Levels of the one-dimensional well (1 + x)²/(1 + x²)⁴, from integrals of the potential

On the whole line, H = −d²/dx² − g v(x), with v = (1 + x)²/(1 + x²)⁴. Write its levels as −κ², with κ₁ > κ₂ > …. Bound κ₁ for g = 0.8, 2.5, 5.6, 10, 20 and 50, using only integrals of v and its derivatives. Relative errors are in brackets.

Bounds are rounded outwards (lower ones down, upper ones up). Percentages come from the printed numbers.

The Faddeev–Zakharov trace identities say that Σκ = I₁ + m₀, Σκ³ = I₃ − 3m₂, Σκ⁵ = I₅ + 5m₄ and Σκ⁷ = I₇ − 7m₆. The I are the Korteweg–de Vries integrals below, and mₙ = −∫₀^∞ kⁿ ln|t(k)| dk/π, where t is the transmission amplitude. Since |t| ≤ 1, the mₙ are moments of a positive measure, and dropping them gives bounds that alternate in direction.

Here v′ = −2(−1 + 4x + 3x²)(1 + x)/(1 + x²)⁵ and v″ = 2(−3 − 24x + 18x² + 56x³ + 21x⁴)/(1 + x²)⁶. Over the whole line, and enclosed in interval arithmetic,
∫v = 3π/8 ≈ 1.178097
∫v² = 159π/512 ≈ 0.9756118
∫v³ = 20163π/65536 ≈ 0.9665517
∫v⁴ = 1366613π/4194304 ≈ 1.023612
∫v′² = 583π/512 ≈ 3.577243
∫vv′² = 6409π/8192 ≈ 2.457821
∫v″² = 7449π/512 ≈ 45.70649

I₁ = (1/4)∫gv ≈ 0.2945243g
I₃ = (3/16)∫g²v² ≈ 0.1829272g²
I₅ = (5/32)∫(g³v³ − g²v′²/2) ≈ 0.1510237g³ − 0.2794721g²
I₇ = (35/256)∫(g⁴v⁴ − 2g³vv′² + g²v″²/5) ≈ 0.1399470g⁴ − 0.6720604g³ + 1.249787g²

For g ≤ 5.6 there is exactly one level: I₁ > 0 requires one, a wall at x = 0.25 removes at most one, and a validated node count finds none on either side of it. So κ₁ lies above I₁ and I₅^(1/5) (if I₅ > 0), and below I₃^(1/3) and I₇^(1/7). Cauchy–Schwarz does better: m₂² ≤ m₀m₄ raises the lower bound, and m₄² ≤ m₂m₆ lowers the upper one. Errors are measured from the middle of the node count's interval.
- g = 0.8: the four integrals are about 0.235619, 0.117073, −0.101538 and 0.513091. So κ₁ is above 0.235 (41%), and below 0.490 (24%) and 0.910 (130%). Cauchy–Schwarz leaves 0.283 (28%) to 0.454 (15%), and node counting gives 0.3953 < κ₁ < 0.3954.
- g = 2.5: the four integrals are about 0.736311, 1.14330, 0.613045 and 2.77690. So κ₁ is above 0.736 (26%) and 0.906 (9.1%), and below 1.046 (5.0%) and 1.158 (16%). Cauchy–Schwarz leaves 0.955 (4.2%) to 1.014 (1.8%), and node counting gives 0.9964 < κ₁ < 0.9965.
- g = 5.6: the four integrals are about 1.64934, 5.73660, 17.7579 and 58.7996. So κ₁ is above 1.64 (8.0%) and 1.7777 (0.27%), and below 1.7902 (0.43%) and 1.7897 (0.40%). Cauchy–Schwarz leaves 1.7787 (0.22%) to 1.7839 (0.074%), and node counting gives 1.78257 < κ₁ < 1.78258.

With any number of levels, κ₁³ ≤ I₃, κ₁⁷ ≤ I₇ and κ₁² ≥ I₅/I₃. If κ₁³ has to exceed I₃/2, then κ₁⁵ + (I₃ − κ₁³)^(5/3) ≥ I₅ is stronger.
- g = 10: the four integrals are about 2.94524, 18.2927, 123.076 and 852.388. So κ₁ is below 2.635 (0.56%) and 2.6222 (0.067%), and above 2.593 (1.0%) and 2.6176 (0.11%). As I₁ exceeds the best upper bound, there are at least two levels. Node counting gives 2.62044 < κ₁ < 2.62045, and numerically κ ≈ 2.620 and 0.5368, whose cubes make up 99% of I₃.
- g = 20: the four integrals are about 5.89049, 73.1709, 1096.40 and 17515.0. So κ₁ is below 4.19 (3.9%) and 4.0384 (0.093%), and above 3.87 (4.1%) and 4.0332 (0.036%). As I₁ exceeds the best upper bound, there are at least two levels. Node counting gives 4.03463 < κ₁ < 4.03464, and numerically κ ≈ 4.0346 and 1.9463, whose cubes make up 99.8% of I₃.
- g = 50: the four integrals are about 14.7262, 457.318, 18179.3 and 793786. So κ₁ is below 7.71 (12%) and 6.964 (1.1%), and above 6.30 (8.5%) and 6.73 (2.3%). As I₁ exceeds twice the best upper bound, there are at least three levels. Node counting gives 6.8849 < κ₁ < 6.8850, and numerically κ ≈ 6.8849, 4.8087, 2.6841 and 0.56440, whose cubes make up 99.9% of I₃.